Six particles on a line with contact forces, of masses 3, 3, 3, 2, 2 and 2

In the 1D continuum (ħ = 1), six particles with masses 3, 3, 3, 2, 2 and 2 have
H = p₁²/6 + p₂²/6 + p₃²/6 + p₄²/4 + p₅²/4 + p₆²/4 − δ(x₁₄) − δ(x₁₅) − δ(x₁₆) − δ(x₂₄) − δ(x₂₅) − δ(x₂₆) − δ(x₃₄) − δ(x₃₅) − δ(x₃₆).
E is the bottom of the spectrum at zero total momentum, with no exchange symmetry imposed. Here xᵢⱼ = xᵢ − xⱼ.

Final and intermediate bounds are rounded outwards (lower ones down, upper ones up). Percentage gaps come from the printed bounds.

1. Pairs. If the momentum k is conjugate to a separation x, the lowest level of ak² − gδ(x) is −g²/(4a). A sum of such terms is at least the sum of their minima, and repulsions can be dropped. If each particle splits its kinetic energy equally among its attractive pairs, they get a = 5/36, 5/36, 5/36, 5/36, 5/36, 5/36, 5/36, 5/36, 5/36, and E ≥ −(9/(5/36))/4 = −16.2.

2. Local energy. The kinks of ψ = exp(−1.2(|x₁₄| + |x₁₅| + |x₁₆| + |x₂₄| + |x₂₅| + |x₂₆| + |x₃₄| + |x₃₅| + |x₃₆|)) cancel every δ. With the particles in a given order, ψ decays along each gap at a rate that sums the coefficients across it. Let Q = Σ (change of rate at a particle)²/(its mass). With rates in units of 1.2, Hψ/ψ = −0.72Q. Up to symmetry the orders are
123456: rates 3, 6, 9, 6, 3; Q = 3²/3 + 3²/3 + 3²/3 + 3²/2 + 3²/2 + 3²/2 = 45/2
124356: rates 3, 6, 5, 6, 3; Q = 3²/3 + 3²/3 + 1²/2 + 1²/3 + 3²/2 + 3²/2 = 95/6
124536: rates 3, 6, 5, 4, 3; Q = 3²/3 + 3²/3 + 1²/2 + 1²/2 + 1²/3 + 3²/2 = 71/6
124563: rates 3, 6, 5, 4, 3; Q = 3²/3 + 3²/3 + 1²/2 + 1²/2 + 1²/2 + 3²/3 = 21/2
142356: rates 3, 4, 5, 6, 3; Q = 3²/3 + 1²/2 + 1²/3 + 1²/3 + 3²/2 + 3²/2 = 79/6
142536: rates 3, 4, 5, 4, 3; Q = 3²/3 + 1²/2 + 1²/3 + 1²/2 + 1²/3 + 3²/2 = 55/6
142563: rates 3, 4, 5, 4, 3; Q = 3²/3 + 1²/2 + 1²/3 + 1²/2 + 1²/2 + 3²/3 = 47/6
145236: rates 3, 4, 5, 4, 3; Q = 3²/3 + 1²/2 + 1²/2 + 1²/3 + 1²/3 + 3²/2 = 55/6
412356: rates 3, 4, 5, 6, 3; Q = 3²/2 + 1²/3 + 1²/3 + 1²/3 + 3²/2 + 3²/2 = 29/2
412536: rates 3, 4, 5, 4, 3; Q = 3²/2 + 1²/3 + 1²/3 + 1²/2 + 1²/3 + 3²/2 = 21/2
By Barta's inequality the worst order, 123456, gives E ≥ −0.72·(45/2) = −16.2.

3. The same ψ as a trial state. An order's weight is its relative multiplicity (1 unless marked) over the product of its rates:
Σ weights = 1/2916 + 1/1620 + 1/1080 + 1/1080 + 1/1080 + 1/720 + 1/720 + 1/720 + 1/1080 + 1/720 = 149/14580 ≤ 0.010220,
Σ weights·Q = (45/2)/2916 + (95/6)/1620 + (71/6)/1080 + (21/2)/1080 + (79/6)/1080 + (55/6)/720 + (47/6)/720 + (55/6)/720 + (29/2)/1080 + (21/2)/720 = 223/1944 ≥ 0.11471,
so E ≤ −0.72·0.11471/0.010220 ≤ −8.08.

Result: −16.2 ≤ E ≤ −8.08. Relative to the trial state's total binding, 8.08, the gaps are 100% (equal shares) and 100% (local energy). Orders equivalent to 123456 hold 3.4% of ψ², and those equivalent to 142536, with the joint largest weight, hold 13.6%.